Exactly solvable pieces for the mixed-spin (5/2, 1/2) Heisenberg model on the two-sublattice square-hexagon-dodecagon lattice, J = (1, 1/2, 1)

Spins 5/2 (A sites) and 1/2 (B sites) sit on the infinite square-hexagon-dodecagon lattice (4.6.12). Its 2D cell has twelve sites (A1 to A6, B1 to B6), and B5(0,1) is B5 shifted by (0,1) cells. Each cell's 18 bonds form three symmetry classes:
class 1, J₁ = 1: A1–B2, A2–B1, A3–B3, A4–B4, A5–B6, A6–B5 (making dimers)
class 2, J₂ = 1/2: A1–B1, A2–B2, A3–B5, A4–B6, A5–B4, A6–B3 (making dimers)
class 3, J₃ = 1: A1–B3, A2–B5(0,1), A3–B4, A4–B2, A5–B1(1,−1), A6–B6(−1,0) (making dimers)
H = Σ J Sᵢ·Sⱼ counts each bond once, with ħ = 1. Bound the ground-state energy per site, e.

Decimal bounds are rounded outwards (lower ones down, upper ones up). Gaps and percentages come from the printed numbers.

Let cₖ be the mean of ⟨S·S⟩ over class k. The classes have 1/2, 1/2 and 1/2 bonds per site, so e = (1/2)c₁ + (1/4)c₂ + (1/2)c₃. An operator inequality on a small piece, averaged over its symmetry copies, constrains c₁, c₂ and c₃ in any state. Minimizing e under such constraints gives a lower bound. A piece's sites are numbered as listed, and a sum of spins shares its letter with its quantum number.

Single bonds allow −7/4 ≤ c₁, c₂, c₃ ≤ 5/4 for spins 1/2 and 5/2, so e ≥ −35/16, with the optimum c = (−7/4, −7/4, −7/4).

Stars.
(a) On the two-arm star {B1, A2, A5(−1,1)}, K = S₂+S₃ and T = S₁+K give S₁·K = (1/2)T(T+1) − (1/2)K(K+1) − 3/8, with minimum −3 at (K, T) = (5, 9/2) (next −5/2 at (4, 7/2), then −2 at (3, 5/2)). Its bonds 1–2 (class 1) and 1–3 (class 3) give c₁ + c₃ ≥ −3, which the last optimum's −7/2 violates.
(b) On the three-arm star {B1, A1, A2, A5(−1,1)}, K = S₂+S₃+S₄ and T = S₁+K give S₁·K = (1/2)T(T+1) − (1/2)K(K+1) − 3/8, with minimum −17/4 at (K, T) = (15/2, 7) (next −15/4 at (13/2, 6), then −13/4 at (11/2, 5)). Its bonds 1–3 (class 1), 1–2 (class 2) and 1–4 (class 3) give c₁ + c₂ + c₃ ≥ −17/4, which the last optimum's −21/4 violates.
By (a) and (b), e = (1/4)(c₁ + c₃) + (1/4)(c₁ + c₂ + c₃) ≥ −3/4 − 17/16 = −29/16, now at c = (−5/4, −5/4, −7/4).

Complete multipartite pieces.
(c) On the square {B1, B2, A1, A2} (opposite corners first), K = S₁+S₂, L = S₃+S₄ and T = K+L give K·L = (1/2)T(T+1) − (1/2)L(L+1) − (1/2)K(K+1), with minimum −6 at (K, L, T) = (1, 5, 4) (next −5 at (1, 4, 3)). Its bonds 1–4, 2–3 (class 1) and 1–3, 2–4 (class 2) give 2c₁ + 2c₂ ≥ −6, which the last optimum's −5 satisfies.
They gain nothing, as c = (−5/4, −5/4, −7/4) still satisfies the one inequality kept for these pieces.

Trial states give upper bounds.
Put B1, B2, B3, B4, B5 and B6 down and A1, A2, A3, A4, A5 and A6 up in every cell. Then 6 of 6, 6 of 6 and 6 of 6 bonds are antiparallel, so c = (−5/4, −5/4, −5/4) and e ≤ −25/16 = −1.5625.
On each antiparallel bond, with i up and j down, now apply exp(−2iθ SˣᵢSʸⱼ), and write s = sin θ, u = cos θ. These gates commute, and a partner of spin S shortens a site's mean spin by u^(2S). Summing 2S over a site's partners gives m = 3 (A1, A2, A3, A4, A5, A6) and 15 (B1, B2, B3, B4, B5, B6). With g = uᵐ⁻¹, a gated bond's ⟨S·S⟩ is multiplied by gᵢgⱼ + s(gᵢ + gⱼ):
  c₁ = −(5/4)u¹⁶ − (5/4)su² − (5/4)su¹⁴
  c₂ = −(5/4)u¹⁶ − (5/4)su² − (5/4)su¹⁴
  c₃ = −(5/4)u¹⁶ − (5/4)su² − (5/4)su¹⁴
At s = 0.12, c ≈ (−1.3964, −1.3964, −1.3964) and e ≤ −1.7455.

Each row keeps the pieces above it, except in the last column. Gaps run from the exact fractions above to the −1.7455 of the gated state, relative to its magnitude.
pieces added | inequalities kept for these pieces (the strongest for each left side) | e ≥ | gap | e ≥ from these and single bonds
single bonds | 6 | −2.1875 | 25% | −2.1875
stars | 4 | −1.8125 | 3.8% | −1.8125
complete multipartite pieces | 1 | −1.8125 | 3.8% | −2.0625
The last column also rests on:
  for complete multipartite pieces, e = (1/4)c₁ + (1/2)c₃ + (1/8)(2c₁ + 2c₂) ≥ −7/16 − 7/8 − 3/4 = −33/16
Of the inequalities kept in all rows together, two aren't printed above, as no bound in the table needs them.

So −1.8125 ≤ e ≤ −1.7455. The gated state leaves slack 0.2072 in (a) and 0.0608 in (b). Multiplied by 1/4 and 1/4, that is 77% and 23% of the gap of 0.0670. With e ≤ −1.7455, the inequalities above force c₁ ≤ −0.982; −1.518 ≤ c₂ ≤ −0.982; c₃ ≤ −1.116.

Varying J₃ alone needs no new inequality. The bound is then a broken line:
J₃ | optimal c | e ≥
0 to 1 | (−7/4, −5/4, −5/4) | −19/16 − (5/8)J₃
1 to 2 | (−5/4, −5/4, −7/4) | −15/16 − (7/8)J₃